Densest packings on the stacked honeycomb lattice that avoid given separations

The infinite stacked honeycomb lattice consists of the integer points (x, y, z) with x − y not divisible by 3, with metric R² = x² + xy + y² + 2z². Each site has an occupation n = 0 or 1. Pairs fall into symmetry classes, and no two particles may form a pair of an excluded class.

class | R² | example | pairs per site
1 | 1 | (1,0,0) to (0,1,0) | 3/2
2 | 2 | (1,0,0) to (1,0,1) | 1
3 | 3 | (0,1,0) to (1,0,1), Δz = ±1 | 3
3′ | 3 | (2,0,0) to (0,1,0), Δz = 0 | 3

Bound the greatest density θ of this hard-core gas, over all configurations, when the excluded classes are {1}, {1, 2}, {1, 2, 3} or {1, 2, 3, 3′}.

An inequality that holds in every state of a small cluster can be averaged over all the cluster's symmetry images. That makes it a linear constraint on θ = ⟨n⟩ in any configuration, periodic or not. Below, a, b, c, … are the values on a cluster's sites, in order, and brackets give the classes of their pairs.

Excluding {1}.
On the pair a (1,0,0), b (0,1,0) [excluded], ⟨(1−a)(1−b)⟩ = 1 − 2θ ≥ 0. Hence θ ≤ 1/2.
With particles only where x − y ≡ 1 mod 3 (2-site cell, space group P-6m2), θ = 1/2 is attained.

Excluding {1, 2}. The bound θ ≤ 1/2 still holds.
With particles only where 2x − 2y + 3z ≡ 1, 2 mod 6 (4-site cell, space group P6₃/mmc), θ = 1/2 is attained.

Excluding {1, 2, 3}.
On the right triangle a (1,0,0), b (0,1,0), c (1,0,1) [all pairs excluded], only one particle fits, so 1 − 3θ ≥ 0. Hence θ ≤ 1/3.
On the rectangle a (1,0,0), b (0,1,0), c (1,0,1), d (0,1,1) [all pairs excluded], only one particle fits, so 1 − 4θ ≥ 0. Hence θ ≤ 1/4.
With particles only where 2x − 2y + 3z ≡ 2 mod 6 (4-site cell, space group P-6m2), θ = 1/4 is attained.

Excluding {1, 2, 3, 3′}.
On a (1,0,0), b (2,0,0), c (0,1,0), d (2,1,0), e (0,2,0), f (1,2,0), g (1,0,1), k (2,0,1), l (0,1,1), m (2,1,1), o (0,2,1), p (1,2,1), add these lines, whose means follow the arrows:
  −(a + b + c + d + e + f + g + k + l + m + o + p) → −12θ
Over 37 allowed states the least sum is −2, so 1 − 6θ ≥ 0. Hence θ ≤ 1/6.
With particles only at (0,1,0), with periods (2,−1,−1), (1,1,1), (1,−2,1) (6-site cell, space group R32), θ = 1/6 is attained.

excluded classes | sites in the largest cluster that the bound uses | upper bound | packing's density | gap relative to that density
{1} | 2 | 1/2 | 1/2 | 0
{1, 2} | 2 | 1/2 | 1/2 | 0
{1, 2, 3} | 4 | 1/4 | 1/4 | 0
{1, 2, 3, 3′} | 12 | 1/6 | 1/6 | 0